Two-photon Rabi model with a Kerr term: can a converged truncation be trusted?

A doublet (σz = ±1, σ₊ = σ₋† = |↑⟩⟨↓|) couples to an untruncated oscillator a. In units of a's quantum,
H = a†a + 10σz + 0.0002a†²a² + 0.55(a² + a†²)(σ₊ + σ₋).
Among the states that H connects to |0,↓⟩ (no quanta), the lowest level seems to settle when a few are kept. Is that plateau the sector's ground energy?

Bounds are rounded outwards (lower ones down, upper ones up). Gaps and percentages come from the printed numbers.

a²σ₊ annihilates |0,↓⟩, and a†²σ₊ and a†²σ₋ alternately generate |0,↓⟩, |2,↑⟩, |4,↓⟩, |6,↑⟩, |8,↓⟩, …. In this chain d(n) = ⟨n|H|n⟩ and β(n) = ⟨n−1|H|n⟩², counting sites from 0.
|4j,↓⟩: d(2j) = 4j − 10 + 0.0002(4j)(4j−1) = 0.0032j² + 3.9992j − 10, β(2j) = 0.3025(4j)(4j−1).
|4j+2,↑⟩: d(2j+1) = (4j+2) + 10 + 0.0002(4j+2)(4j+1) = 0.0032j² + 4.0024j + 12.0004, β(2j+1) = 0.3025(4j+2)(4j+1).
Thus d = −10, 12.0004, −5.9976, 16.006, −1.9888, 20.018, 2.0264, 24.0364, … and β = 0, 0.605, 3.63, 9.075, 16.94, 27.225, 39.93, 55.055, ….

Cut after sites 1, 2, 3, 4, 6 and 8, the chain gives the upper bounds −10.02746521, −10.02863428, −10.02875006, −10.02876137, −10.02876319 and −10.02876324.

Further along, a flat wave of alternating sign has about this energy:
n | (d(n) + d(n+1))/2 | β(n+1) | β(n+2) | mean d minus both √β
2 | 5.0042 | 9.075 | 16.94 | −2.12
4 | 9.0146 | 27.225 | 39.93 | −2.52
10 | 21.0842 | 139.755 | 166.98 | −3.66
20 | 41.3282 | 520.905 | 572.33 | −5.42
40 | 82.2962 | 2009.205 | 2109.03 | −8.45
100 | 209.0402 | 12282.105 | 12527.13 | −13.7
200 | 433.0802 | 48763.605 | 49250.63 | −9.67
400 | 929.1602 | 194326.605 | 195297.63 | 46.4

For any weight q > 0, a link can lower the energy by at most qψ(n)² + (β/q)ψ(n−1)², by a completed square. So H ≥ diag R, with R(n) = d(n) − q(n) − β(n+1)/q(n+1) and q(0) = 0. The weights q(2j) = 0.5(4j) and q(2j+1) = 0.55(4j+2) give
R(2j) = 0.0032j² + 3.9992j − 10 − 0.5(4j) − 0.55(4j+1) = 0.0032j² − 0.2008j − 10.55,
R(2j+1) = 0.0032j² + 4.0024j + 12.0004 − 0.55(4j+2) − 0.605(4j+3) = 0.0032j² − 0.6176j + 9.0854.
So the lowest energy is E ≥ R(193) = −20.713.

Now keep up to 237 sites exact. For the tail, q(2j) = 0.55(4j) and q(2j+1) = 0.55(4j+2) give
R(2j) = 0.0032j² + 3.9992j − 10 − 0.55(4j) − 0.55(4j+1) = 0.0032j² − 0.4008j − 10.55,
R(2j+1) = 0.0032j² + 4.0024j + 12.0004 − 0.55(4j+2) − 0.55(4j+3) = 0.0032j² − 0.3976j + 9.2504.
Positive Schur pivots on those sites prove each lower bound. With S = d(0) − E ≈ 2.95:
last site kept | lower (pivots) | upper (chain cut there) | gap/S | time
29 | −23.1 (tail) | −10.0 | 4.4 | 7 ms
57 | −23.1 (tail) | −10.0 | 4.4 | 8 ms
95 | −23.1 (tail) | −11.0 | 4.1 | 10 ms
138 | −23.0 (tail) | −12.7 | 3.5 | 20 ms
186 | −19.95 (tail) | −12.95 | 2.4 | 20 ms
236 | −12.9544583989 | −12.9544583987 | 6.8e-11 | 30 ms
(tail): set by the least R further out.

So the plateau is misleading: E lies at least 2.92 below −10.02876324. The last trial state peaks on site 122, |244,↓⟩, with ⟨a†a⟩ ≈ 247 and ⟨σz⟩ ≈ −0.037, where the chain cut after site 8 has ⟨a†a⟩ ≈ 0.00427 and ⟨σz⟩ ≈ −0.997 (uncertified). The first bound is short by 263% of S.